23 particles with the Riesz repulsion 1/r⁶ in a periodic 2D cell

23 identical classical particles lie in a periodic cell of area 23, which is a √3 : 2 rectangle. They and their images interact by v(r) = 1/r⁶. Enclose e₀, the least value of the energy per particle e.

Bounds, including those on the frustration, are rounded outwards (lower ones down, upper ones up). Gaps come from the printed bounds.

The edges are 4.463, 5.153, and the wave exp(2πik·x) with indices (n₁ n₂) has k² = q/79.674, where q = 4n₁² + 3n₂². Take Ewald's split v = s + w with s = ∫ exp(−τr²) τ² dτ/Γ(3) over τ > π, and let a hat denote the Fourier transform. Then e = b + ½ Σ s(r) + ½ Σ m ŵ(k). The first sum is over a particle's partners and images, averaged over particles, and the second over k ≠ 0, with m = |Σ exp(2πik·x)|²/529. The constant is b = [ŵ(0) − w(0)]/2 = 1.2919. Both sums are nonnegative, so e₀ ≥ 1.291.

A Bravais lattice fits if its reciprocal basis has integer indices with determinant ±23. The best found are:
basis | q | first three r (partners) | ½ Σ s | ½ Σ m ŵ | e, at most
(3 4) (2 −5) | 84, 91 | 1.027 (2), 1.069 (2), 1.137 (2) | 0.6155 | 0.2047 | 2.113
(1 5) (4 −3) | 79, 91 | 0.996 (2), 1.069 (2), 1.186 (2) | 0.679 | 0.217 | 2.188
(4 1) (3 −5) | 67, 111 | 0.917 (2), 1.18 (2), 1.186 (2) | 0.9900 | 0.2672 | 2.550
(1 4) (5 −3) | 52, 127 | 0.808 (2), 1.263 (2), 1.358 (2) | 2.428 | 0.459 | 4.18
None of 304 numerical descents beats the first.

Following Delsarte and Yudin, move a function g(x) = Σ g_k cos(2πk·x)/23 from the first sum to the second. Both stay nonnegative if g lies below s summed over images and g_k ≥ −ŵ(k), and the bound rises by [g₀ − g(0)]/2. Linear programs find g, and Taylor bounds on boxes prove the inequality. Gaps are relative to the 0.821 between b and the upper bound. Unused waves have g_k = 0, so their ½ Σ m ŵ is dropped, which is listed for the best trial on the same scale. The relaxed (dual) optimum can give an unused wave an impossible m ≤ −0.002, and the first with k² < 5.5 is named.
q up to | waves | lower bound | gap | dropped | violated | seconds
19 | 20 | 1.366 | 91% | 25% | m(0 3) = −0.032 | 0.1
52 | 50 | 1.812 | 37% | 25% | m(3 3) = −0.098 | 0.1
84 | 78 | 1.876 | 29% | 13% | m(1 6) = −0.034 | 0.3
175 | 162 | 2.083 | 3.7% | under 0.1% | m(3 7) = −0.095 | 0.5
259 | 242 | 2.096 | 2.1% | under 0.1% | m(8 2) = −0.062 | 1.1
400 | 366 | 2.097 | 1.9% | under 0.1% | m(8 7) = −0.013 | 1.3
So 2.097 ≤ e₀ ≤ 2.113.

Some waves of the best certificate, with m averaged over those related by symmetry (uncertified; 0 means zero within the solvers' tolerance):
indices | number | q | k | ŵ | ŵ + g_k | m, relaxed | m, trial
(0 1) | 2 | 3 | 0.194 | 6.25 | 10.1 | 0 | 0
(1 0) | 2 | 4 | 0.224 | 5.85 | 9.51 | 0 | 0
(1 1) | 4 | 7 | 0.296 | 4.83 | 7.94 | 0 | 0
(3 3) | 4 | 63 | 0.889 | 0.258 | 0.111 | 0 | 0
(2 4) | 4 | 64 | 0.896 | 0.246 | 0.103 | 0 | 0
(4 0) | 2 | 64 | 0.896 | 0.246 | 0.075 | 0 | 0
(4 1) | 4 | 67 | 0.917 | 0.213 | 0.041 | 0 | 0
(0 5) | 2 | 75 | 0.970 | 0.146 | 0.0016 | 0 | 0
(4 2) | 4 | 76 | 0.977 | 0.139 | 0 | 0.040 | 0
(1 5) | 4 | 79 | 0.996 | 0.121 | 0 | 0.090 | 0
(3 4) | 4 | 84 | 1.027 | 0.0956 | 0 | 0.21 | 0.50
(2 5) | 4 | 91 | 1.069 | 0.0691 | 0 | 0.28 | 0.50
(4 3) | 4 | 91 | 1.069 | 0.0691 | 0 | 0.39 | 0
(5 0) | 2 | 100 | 1.120 | 0.0457 | 0 | 0.28 | 0
(5 1) | 4 | 103 | 1.137 | 0.0399 | 0 | 0.17 | 0.50
(0 6) | 2 | 108 | 1.164 | 0.0318 | 0 | 0.36 | 0
(3 5) | 4 | 111 | 1.180 | 0.0277 | 0 | 0.035 | 0
(1 6) | 4 | 112 | 1.186 | 0.0265 | 0.013 | 0 | 0
(4 4) | 4 | 112 | 1.186 | 0.0265 | 0.0024 | 0 | 0
(5 2) | 4 | 112 | 1.186 | 0.0265 | 0.022 | 0 | 0
Over all waves, and from unrounded values, the trial's ½ Σ (ŵ + g_k) m is 2% of the gap, and its pairs' s − g is the rest.

The infinite triangular crystal has e = 2.0706. This cell provably frustrates it, by between 0.026 and 0.043 per particle.